Zero-point energy of ⁶⁹Ga³⁵Cl from local energies

The ¹Σ⁺ state of ⁶⁹Ga³⁵Cl, not rotating, is modelled in cm⁻¹ on the whole line by

H = −1.424 d²/dx² + V, V = 24890y² + 300y³ + 3000y⁴, y = 1 − e⁻ˣ < 1.

Here x = 1.4(r − 2.211) for a bond length r in Å, and the reduced mass 23.199 u gives the kinetic coefficient K = 1.424. V was fitted to CCSD(T)/def2-TZVPP energies from 2.01 to 2.59 Å (rms error 2 cm⁻¹ about its unrounded minimum) and made to keep a single well outside that range; the rounded numbers define H.

Enclose the lowest eigenvalue E₀, and test the spectroscopic formulas for ⁶⁹Ga³⁵Cl against it. All claims are about this model, not about experiment.

Bounds, including any figure marked "at least", are rounded outwards (lower ones down, upper ones up). Slacks and percentages come from the printed numbers.

Expanding, V = 24890(x² − 0.9879x³ + 0.6858x⁴ + …). Perturbation theory then gives levels Y₀₀ + ωₑ(v + ½) − ωₑxₑ(v + ½)², with ωₑ = 2√(1.424·24890) = 376.528140, ωₑxₑ = 1.141190 and Dunham's constant Y₀₀ = 0.062173.

A Morse curve D(y − η)² has levels (2v + 1)√(KD)(1 − η) − K(v + ½)². With D = 24906 and η = −2.4×10⁻⁵, V minus that curve is about −1.435×10⁻⁵ − 1.195y − 16y² + 300y³ + 3000y⁴, which is at least −0.047 (lowest at y = 0.043). So

E₀ ≥ √(1.424·24906)·1.000024 − 1.424/4 − 0.047 ≥ 187.92.

For A = d/dx + W(y), H = K A†A + U with U = V − KW² + K(1 − y)dW/dy, so E₀ ≥ min U. A linear W repeats the Morse comparison. A term wy² in W would cancel the 300y³ at w ≈ 0.796, and keeps U bounded below for |w| < √(3000/1.424) = 45.9. Take

W = −0.494 + 132.26y + 0.8y²,
U ≈ 187.9907 + 0.01834y − 20.77y² − 1.341y³ + 2999y⁴.

U has minima 187.9540 at y = −0.059 and 187.9556 at y = 0.059, so E₀ ≥ 187.953. That removes 27% of the Morse bound's slack. It is still 0.087 under the best upper bound below, 188.0404375. In an uncertified grid solution the discarded K⟨A†A⟩ accounts for 0.00011 cm⁻¹, and the rest is the mean of U above the bound.

From above, take φ = exp(−131.91x − 132.4e⁻ˣ). Integrating by parts, 264.8⟨yⁿ⁺¹⟩ = (0.98 − n)⟨yⁿ⟩ + n⟨yⁿ⁻¹⟩, so ⟨y⟩ = 0.003701, ⟨y²⟩ = 0.00377615552, ⟨y³⟩ = 1.3407×10⁻⁵ and ⟨y⁴⟩ = 4.267895×10⁻⁵. The kinetic energy is 1.424·131.91/2, and

E₀ ≤ ⟨H⟩ ≈ 93.9199200 + 93.9885109 + 0.0040221 + 0.1280368, at most 188.040490.

The local energy Hφ/φ ≈ 188.196 − 3.771y − 72.38y² + 300y³ + 3000y⁴ has variance σ² = 0.061768. Also V ≥ 25000(y + 8×10⁻⁵)² − 2, which puts E₁ above 560.8. Temple's inequality, E₀ ≥ ⟨H⟩ − σ²/(E₁ − ⟨H⟩), then lowers ⟨H⟩ by 0.061768/(560.8 − 188.040490) ≈ 0.0001657, to E₀ ≥ 188.040324.

Now multiply φ by a polynomial F(y). Any positive ψ gives Barta's bound E₀ ≥ min Hψ/ψ, which is the factorization with W = −ψ′/ψ; a linear program chooses F for it. Temple's bound uses the F of lowest energy (Ritz's). Each slack is the distance below 188.0404375, relative to the anharmonic shift |E₀ − ωₑ/2| = 0.224.

degree ≤ | Barta | slack | Temple | slack | Ritz (upper) | time
0 | 187.63 | 183% | 188.040324 | 0.051% | 188.040490 | 200 ms
2 | 187.93 | 49% | 188.04032 | 0.052% | 188.040483 | 400 ms
4 | 187.948 | 41% | 188.0404354 | 0.00094% | 188.0404380 | 400 ms
6 | 188.0372 | 1.4% | 188.0404374 | 4.5×10⁻⁵% | 188.0404375 | 600 ms
8 | 188.040362 | 0.034% | 188.0404374 | 4.5×10⁻⁵% | 188.0404375 | 1.3 s

Barta's certificate for degree ≤ 6 is F = 1 + 0.004459y + 0.05562y² − 0.2097y³ − 2.16y⁴ − 1.46y⁵ + 2.78y⁶. Its local energy dips to 188.03742 at y = −0.119, 188.03730 at y = −0.010 and 188.03727 at y = 0.093, while φ has an rms width of 0.061 in y. Sturm's theorem shows that neither F nor (H − 188.0372)(Fφ)/φ has a root with y ≤ 1.

Barta's bound passes Temple's for φ alone at degree 8. For ⁶⁹Ga³⁵Cl the best enclosure is 188.0404374 ≤ E₀ ≤ 188.0404375 cm⁻¹. Hence ωₑ/2 = 188.264 is too high by at least 0.22, ωₑ/2 − ωₑxₑ/4 = 187.9788 is too low by at least 0.061 and ωₑ/2 − ωₑxₑ/4 + Y₀₀ = 188.040946 is too high by at least 0.00050.

Gaps and ratios use the printed bounds unless stated. Intermediate decimals and uncertified values are each rounded from full precision, but the tested formulas use the printed constants. The final lower bound is the table's at degree 6, and the worked certificates are lower rungs.